A sum of squares for free fermions on a graph of six sites and eight bonds

The c are fermion operators, and n = c†c. There are N particles. Enclose the lowest eigenvalue E₀ of
  H = −n₃ − 4n₅ − n₆ − (c†₁c₂ − 2c†₂c₃ + c†₂c₄ + c†₃c₄ − 2c†₃c₅ + c†₄c₅ + c†₄c₆ + c†₅c₆ + h.c.); N = 4

Bounds are rounded outwards (lower ones down, upper ones up). Unless stated otherwise, percentages come from the rounded numbers as printed.

The aim is to write the energy as a constant plus squares A†A, whose means cannot be negative. H is unchanged by complex conjugation. Average the ground state over the group that this generates, and write ≃ between operators that then have equal means. Then H ≃ −n₃ − 4n₅ − n₆ − 2c†₁c₂ + 4c†₂c₃ − 2c†₂c₄ − 2c†₃c₄ + 4c†₃c₅ − 2c†₄c₅ − 2c†₄c₆ − 2c†₅c₆. Take
  A₁ = 2c₁ − 2c₂ − c₄ + c₆
    A₁†A₁ = 4n₁ + 4n₂ + n₄ + n₆ − (4c†₁c₂ + 2c†₁c₄ − 2c†₁c₆ − 2c†₂c₄ + 2c†₂c₆ + c†₄c₆ + h.c.) ≃ 4n₁ + 4n₂ + n₄ + n₆ − 8c†₁c₂ − 4c†₁c₄ + 4c†₁c₆ + 4c†₂c₄ − 4c†₂c₆ − 2c†₄c₆
  A₂ = 2c₁ − 8c₂ − 7c₃ + 7c₄ − 2c₅ − c₆
    A₂†A₂ = 4n₁ + 64n₂ + 49n₃ + 49n₄ + 4n₅ + n₆ − (16c†₁c₂ + 14c†₁c₃ − 14c†₁c₄ + 4c†₁c₅ + 2c†₁c₆ − 56c†₂c₃ + 56c†₂c₄ − 16c†₂c₅ − 8c†₂c₆ + 49c†₃c₄ − 14c†₃c₅ − 7c†₃c₆ + 14c†₄c₅ + 7c†₄c₆ − 2c†₅c₆ + h.c.) ≃ 4n₁ + 64n₂ + 49n₃ + 49n₄ + 4n₅ + n₆ − 32c†₁c₂ − 28c†₁c₃ + 28c†₁c₄ − 8c†₁c₅ − 4c†₁c₆ + 112c†₂c₃ − 112c†₂c₄ + 32c†₂c₅ + 16c†₂c₆ − 98c†₃c₄ + 28c†₃c₅ + 14c†₃c₆ − 28c†₄c₅ − 14c†₄c₆ + 4c†₅c₆
  A₃ = c†₁ + 3c†₂ − 4c†₃ + 2c†₄ + 6c†₅ + 2c†₆
    A₃†A₃ = 70 − n₁ − 9n₂ − 16n₃ − 4n₄ − 36n₅ − 4n₆ − (3c†₁c₂ − 4c†₁c₃ + 2c†₁c₄ + 6c†₁c₅ + 2c†₁c₆ − 12c†₂c₃ + 6c†₂c₄ + 18c†₂c₅ + 6c†₂c₆ − 8c†₃c₄ − 24c†₃c₅ − 8c†₃c₆ + 12c†₄c₅ + 4c†₄c₆ + 12c†₅c₆ + h.c.) ≃ 70 − n₁ − 9n₂ − 16n₃ − 4n₄ − 36n₅ − 4n₆ − 6c†₁c₂ + 8c†₁c₃ − 4c†₁c₄ − 12c†₁c₅ − 4c†₁c₆ + 24c†₂c₃ − 12c†₂c₄ − 36c†₂c₅ − 12c†₂c₆ + 16c†₃c₄ + 48c†₃c₅ + 16c†₃c₆ − 24c†₄c₅ − 8c†₄c₆ − 24c†₅c₆
  A₄ = 3c†₂ − 8c†₃ − 7c†₄ − 7c†₆
    A₄†A₄ = 171 − 9n₂ − 64n₃ − 49n₄ − 49n₆ + (24c†₂c₃ + 21c†₂c₄ + 21c†₂c₆ − 56c†₃c₄ − 56c†₃c₆ − 49c†₄c₆ + h.c.) ≃ 171 − 9n₂ − 64n₃ − 49n₄ − 49n₆ + 48c†₂c₃ + 42c†₂c₄ + 42c†₂c₆ − 112c†₃c₄ − 112c†₃c₆ − 98c†₄c₆
  A₅ = 2c†₁ + 4c†₂ − 7c†₅ − c†₆
    A₅†A₅ = 70 − 4n₁ − 16n₂ − 49n₅ − n₆ − (8c†₁c₂ − 14c†₁c₅ − 2c†₁c₆ − 28c†₂c₅ − 4c†₂c₆ + 7c†₅c₆ + h.c.) ≃ 70 − 4n₁ − 16n₂ − 49n₅ − n₆ − 16c†₁c₂ + 28c†₁c₅ + 4c†₁c₆ + 56c†₂c₅ + 8c†₂c₆ − 14c†₅c₆
  (Σn − 4) = −4 + n₁ + n₂ + n₃ + n₄ + n₅ + n₆, whose mean is 0
Let W = 9A₁†A₁ + 3A₂†A₂ + 12A₃†A₃ + 2A₄†A₄ + 6A₅†A₅ − 6(Σn − 4), and compare it with the energy term by term:
operator | coefficient in W | in 180H
c†₁c₂ | 9·(−8) + 3·(−32) + 12·(−6) + 6·(−16) = −336 | −360
c†₂c₃ | 3·112 + 12·24 + 2·48 = 720 | 720
c†₂c₄ | 9·4 + 3·(−112) + 12·(−12) + 2·42 = −360 | −360
c†₃c₄ | 3·(−98) + 12·16 + 2·(−112) = −326 | −360
c†₃c₅ | 3·28 + 12·48 = 660 | 720
c†₄c₅ | 3·(−28) + 12·(−24) = −372 | −360
c†₄c₆ | 9·(−2) + 3·(−14) + 12·(−8) + 2·(−98) = −352 | −360
c†₅c₆ | 3·4 + 12·(−24) + 6·(−14) = −360 | −360
n₃ | 3·49 + 12·(−16) + 2·(−64) − 6 = −179 | −180
n₅ | 3·4 + 12·(−36) + 6·(−49) − 6 = −720 | −720
n₆ | 9 + 3 + 12·(−4) + 2·(−49) + 6·(−1) − 6 = −146 | −180
n₁ | 9·4 + 3·4 + 12·(−1) + 6·(−4) − 6 = 6 | 0
c†₁c₄ | 9·(−4) + 3·28 + 12·(−4) = 0 | 0
c†₁c₆ | 9·4 + 3·(−4) + 12·(−4) + 6·4 = 0 | 0
n₂ | 9·4 + 3·64 + 12·(−9) + 2·(−9) + 6·(−16) − 6 = 0 | 0
c†₂c₆ | 9·(−4) + 3·16 + 12·(−12) + 2·42 + 6·8 = 0 | 0
n₄ | 9 + 3·49 + 12·(−4) + 2·(−49) − 6 = 4 | 0
c†₁c₃ | 3·(−28) + 12·8 = 12 | 0
c†₁c₅ | 3·(−8) + 12·(−12) + 6·28 = 0 | 0
c†₂c₅ | 3·32 + 12·(−36) + 6·56 = 0 | 0
c†₃c₆ | 3·14 + 12·16 + 2·(−112) = 10 | 0
1 | 12·70 + 2·171 + 6·70 − 6·(−4) = 1626 | 0
So 180H ≃ W − 1626 − 6n₁ − n₃ − 4n₄ − 34n₆ − 24c†₁c₂ − 12c†₁c₃ − 34c†₃c₄ + 60c†₃c₅ − 10c†₃c₆ + 12c†₄c₅ − 8c†₄c₆. As ⟨W⟩ ≥ 0 and products of n's have means in [0, 1] and the other terms in [−½, ½], E₀ ≥ (−1626 − 6 − 1 − 4 − 34 − 12 − 6 − 17 − 30 − 5 − 6 − 4)/180 = −1751/180 ≥ −9.7278.

For an upper bound, take the state (unnormalized; a ket lists its sites' occupations, and its own creation operators stand in the order of those sites):
  2|111010⟩ + 2|110110⟩ − 3|110011⟩ − 3|101110⟩ + 2|101101⟩ + 7|101011⟩ + 3|100111⟩ − 2|011110⟩ + 3|011101⟩ + 7|011011⟩ + 6|010111⟩ − 6|001111⟩ on sites 1, 2, 3, 4, 5 and 6, with ⟨c†₁c₂⟩ = 79/222, ⟨c†₂c₃⟩ = −21/74, ⟨c†₂c₄⟩ = 13/74, ⟨c†₃c₄⟩ = 67/222, ⟨c†₃c₅⟩ = −4/37, ⟨c†₄c₅⟩ = 35/222, ⟨c†₄c₆⟩ = 41/222, ⟨c†₅c₆⟩ = −2/37, ⟨n₃⟩ = 82/111, ⟨n₅⟩ = 209/222, ⟨n₆⟩ = 67/74
This gives −2·(79/222) + 4·(−21/74) − 2·(13/74) − 2·(67/222) + 4·(−4/37) − 2·(35/222) − 2·(41/222) − 2·(−2/37) = −141/37 from the hopping and −82/111 − 4·(209/222) − 67/74 = −1201/222 from the site terms. So ⟨H⟩ = −2047/222 ≤ −9.2207.

Hence −9.7278 ≤ E₀ ≤ −9.2207, a gap of 13% of the energy that the trial state gains by hopping (3.811). Numerically (uncertified) E₀ ≈ −9.3045, so the lower bound has 83% of the slack. Of the unrounded lower bound's slack in the ground state, in shares rounded to add up, the squares in turn hold 7%, 4%, 2%, under 1%, 3%, and the leftover terms 84%.